Anticommutation bounds for the Kitaev model in a field on a 12-site fragment of the honeycomb lattice

With Pauli matrices X, Y, Z on 12 sites, H is the sum of
−XᵢXⱼ on i–j = 1–3, 4–7, 5–9, 6–10
−YᵢYⱼ on i–j = 3–4, 5–6, 7–11, 8–9
−ZᵢZⱼ on i–j = 2–4, 3–6, 9–12, 10–11
−Zᵢ on every site
Bound its lowest eigenvalue E₀.

Bounds, including those on the stars' eigenvalues, are rounded outwards (lower ones down, upper ones up). Percentages come from the printed bounds.

The 24 terms alone give E₀ ≥ −24×1 = −24. If strings P anticommute in pairs, (Σ cP)² = Σ c². Split H into such groups, and add up their minima:
  −X₁X₃ − Y₃Y₄ − Z₃ ≥ −√3
  −X₄X₇ − Y₇Y₁₁ − Z₇ ≥ −√3
  −X₅X₉ − Y₈Y₉ − Z₉Z₁₂ ≥ −√3
  −X₆X₁₀ − Y₅Y₆ − Z₆ ≥ −√3
  the 12 terms left, one by one, ≥ −12
So E₀ ≥ −4×√3 − 12×1 ≥ −18.929.

Halving some terms between two groups does better:
  −0.5X₁X₃ − 0.5Y₃Y₄ − Z₃ ≥ −√1.5
  −0.5X₁X₃ − Z₁ ≥ −√1.25
  −0.5X₄X₇ − 0.5Y₃Y₄ − Z₄ ≥ −√1.5
  −0.5X₄X₇ − 0.5Y₇Y₁₁ − Z₇ ≥ −√1.5
  −0.5X₅X₉ − 0.5Y₈Y₉ − Z₉Z₁₂ ≥ −√1.5
  −0.5X₅X₉ − 0.5Y₈Y₉ − Z₉ ≥ −√1.5
  −0.5X₆X₁₀ − 0.5Y₅Y₆ − Z₃Z₆ ≥ −√1.5
  −0.5X₆X₁₀ − 0.5Y₅Y₆ − Z₆ ≥ −√1.5
  −0.5Y₇Y₁₁ − Z₁₁ ≥ −√1.25
  the 7 terms left, one by one, ≥ −7
So E₀ ≥ −7×√1.5 − 2×√1.25 − 7×1 ≥ −17.810.

Or split H into stars, each with the field on a site and half of each of its bonds. Their lowest eigenvalues are at least −1.119 for {1,8}, −1.5 for {2,12}, −1.659 for {3,4,6,9}, −1.225 for {5,7} and −1.582 for {10,11}, so E₀ ≥ −17.488.

From above, take a stabilizer state with Z₁ = Z₂ = Z₃ = Z₄ = Z₅ = Z₆ = Z₇ = Z₈ = Z₉ = Z₁₀ = Z₁₁ = Z₁₂ = +1. Then Z₂Z₄ = Z₂·Z₄ = +1, Z₃Z₆ = Z₃·Z₆ = +1, Z₉Z₁₂ = Z₉·Z₁₂ = +1 and Z₁₀Z₁₁ = Z₁₀·Z₁₁ = +1. The other 8 terms average 0, as each anticommutes with one of these (X₁X₃ with Z₁, X₄X₇ with Z₄, X₅X₉ with Z₅, X₆X₁₀ with Z₆, Y₃Y₄ with Z₃, Y₅Y₆ with Z₅, Y₇Y₁₁ with Z₇, Y₈Y₉ with Z₈). So E₀ ≤ −16×1 = −16.

A Lanczos vector on 4096 states certifies E₀ ≤ −17.19210. Relative to that upper bound, the groups are 3.6% off, the stars 1.7% and the stabilizer state 6.9%. A moment bound minimizes ⟨H⟩ requiring only ⟨O†O⟩ ≥ 0, for O in the span of 1 and:
  the 36 single Paulis (118 moments after symmetry): E₀ ≥ −17.716, 3.0% off
  the 24 terms, knowing only which anticommute (Lovász): E₀ ≥ −17.336, 0.84% off
  the terms, with their true products (256 moments): E₀ ≥ −17.239, 0.27% off
  + all strings on a site or bond (952 moments, 0.5 s): E₀ ≥ −17.19265, 0.0032% off
  + products of touching terms (1192 moments, 0.7 s): E₀ ≥ −17.19223, <0.001% off

Uncertified means of each type of term:
term | Lovász | last relaxation | a ground state
XX | 0.328 | 0.285 | 0.285
YY | 0.309 | 0.285 | 0.285
ZZ | 0.912 | 0.902 | 0.902
Z | 0.928 | 0.942 | 0.942